Ground state of a quantum tree with eight Dirichlet ends

The wires are AB, BC, CD, DE, DF, FG, FH, FI, IJ, CO, FO, GO, IO, JO, JO of length 1; BO, GO of length 3. On each, the Hamiltonian is −d²/dx². At an end marked O, ψ = 0. At the vertices A to J, ψ is continuous and its outgoing slopes add up to zero. Bound the lowest level λ₁.

Bounds are rounded outwards (lower ones down, upper ones up), and the tabulated energies are rounded up. Gaps come from the printed bounds.

The total length is 21, and cutting AB, DE or FH would isolate a part from O, so rearrangement onto an interval with one free end gives λ₁ ≥ π²/1764 ≥ 0.00559.

The torsion function w solves −w″ = 1. Its vertex values, named after the vertices, obey Σ(own − neighbour's)/ℓ = Σℓ/2, summed over a vertex's wires, of lengths ℓ:

2A − 2B = 1
−6A + 14B − 6C = 15
−2B + 6C − 2D = 3
−2C + 6D − 2E − 2F = 3
−2D + 2E = 1
−2D + 10F − 2G − 2H − 2I = 5
−6F + 14G = 15
−2F + 2H = 1
−2F + 6I − 2J = 3
−2I + 6J = 3

So (A, B, C, D, E, F, G, H, I, J) = (1541, 1398, 1006, 1191, 1334, 804, 651, 947, 516, 315)/286.

wire | ℓ | w, with x from the first end | maximum | ∫w | ∫w²
AB | 1 | 1541/286 − x²/2 | 5.388 at A | 5.221 | 27.29
BC | 1 | 699/143 − 249x/286 − x²/2 | 4.888 at B | 4.286 | 18.53
CD | 1 | 503/143 + 164x/143 − x²/2 | 4.164 at D | 3.924 | 15.44
DE | 1 | 1191/286 + x − x²/2 | 4.664 at E | 4.498 | 20.25
DF | 1 | 1191/286 − 122x/143 − x²/2 | 4.164 at D | 3.571 | 12.91
FG | 1 | 402/143 − 5x/143 − x²/2 | 2.811 at F | 2.627 | 6.93
FH | 1 | 402/143 + x − x²/2 | 3.311 at H | 3.145 | 9.91
FI | 1 | 402/143 − 145x/286 − x²/2 | 2.811 at F | 2.391 | 5.80
IJ | 1 | 258/143 − 29x/143 − x²/2 | 1.804 at I | 1.536 | 2.40
BO | 3 | 699/143 − 37x/286 − x²/2 | 4.888 at B | 9.582 | 36.92
CO | 1 | 503/143 − 863x/286 − x²/2 | 3.517 at C | 1.842 | 4.43
FO | 1 | 402/143 − 661x/286 − x²/2 | 2.811 at F | 1.489 | 2.88
GO | 3 | 651/286 + 106x/143 − x²/2 | 2.551 at x = 106/143 | 5.664 | 12.33
GO | 1 | 651/286 − 254x/143 − x²/2 | 2.276 at G | 1.221 | 1.93
IO | 1 | 258/143 − 373x/286 − x²/2 | 1.804 at I | 0.985 | 1.24
JO | 1 | 315/286 − 86x/143 − x²/2 | 1.101 at J | 0.634 | 0.50
JO | 1 | 315/286 − 86x/143 − x²/2 | 1.101 at J | 0.634 | 0.50

For a positive function, the least value of −w″/w is a lower bound (Barta), so λ₁ ≥ 1/max w ≥ 0.1855. As a trial state, w gives λ₁ ≤ ∫w/∫w² ≈ 53.25/180.2, at most 0.2956.

Grounding one more vertex (ψ = 0 there) gives a lowest level of at most λ₂. The new torsion function peaks at 3.973 for A, 3.461 for B, 11/4 for C, 4 for D, 4.695 for E, 67/14 for F, 5.225 for G, 5.188 for H, 5.256 for I and 5.358 for J. With C grounded it has A = 11/4, B = 9/4, D = 314/151, E = 779/302, F = 326/151, G = 603/302, H = 803/302, I = 471/302, J = 154/151 and peaks at A, so Barta gives λ₂ ≥ 0.363.

With more digits, the energy of w is 53.2517/180.175 ≈ 0.2956, and its variance is 21/180.175 − 0.2956² ≈ 0.0292. Temple's bound is 0.2956 − 0.0292/(0.363 − 0.2956), which leaves nothing. Each further step solves −v″ = w and replaces w by v. The table gives its energy and variance, and Temple's bound both with λ₂ ≥ 0.363 and with λ₂ ≥ 0.486, which an exact count of levels proves.

step | upper | variance | lower, with 0.363 | with 0.486 | smaller gap/upper | time so far
1 | 0.2956 | 0.0292 | no bound | 0.1422 | 52% | <1 ms
2 | 0.26902 | 0.00201 | 0.2476 | 0.2597 | 3.5% | 2 ms
3 | 0.26385 | 0.000453 | 0.2592 | 0.2618 | 0.78% | 4 ms
4 | 0.26250 | 0.000121 | 0.26129 | 0.26195 | 0.21% | 8 ms

With the bound on λ₂ at 1.85 times the last energy, this converges slowly. On a wire of length ℓ, a solution of energy k² is fixed by its end values, which allows an exact count. The number of levels below k² is Σ⌊kℓ/π⌋ plus the number of negative Gaussian pivots of the vertex matrix with diagonal Σ cot kℓ and off-diagonals −1/sin kℓ.

Here every kℓ is below π, so only the pivots count.

k | pivots, A to J | count
0.5118 | 1.78, 1.25, 2.02, 3.27, 0.506, 4.42, 2.65, 0.502, 0.802, 0.145 | 0
0.5119 | 1.78, 1.25, 2.01, 3.27, 0.505, 4.41, 2.65, 0.496, 0.739, −0.301 | 1

The count alone gives 0.26193 ≤ λ₁ ≤ 0.26205. The iteration's best lower bound is sharper, so in all 0.26195 ≤ λ₁ ≤ 0.26205.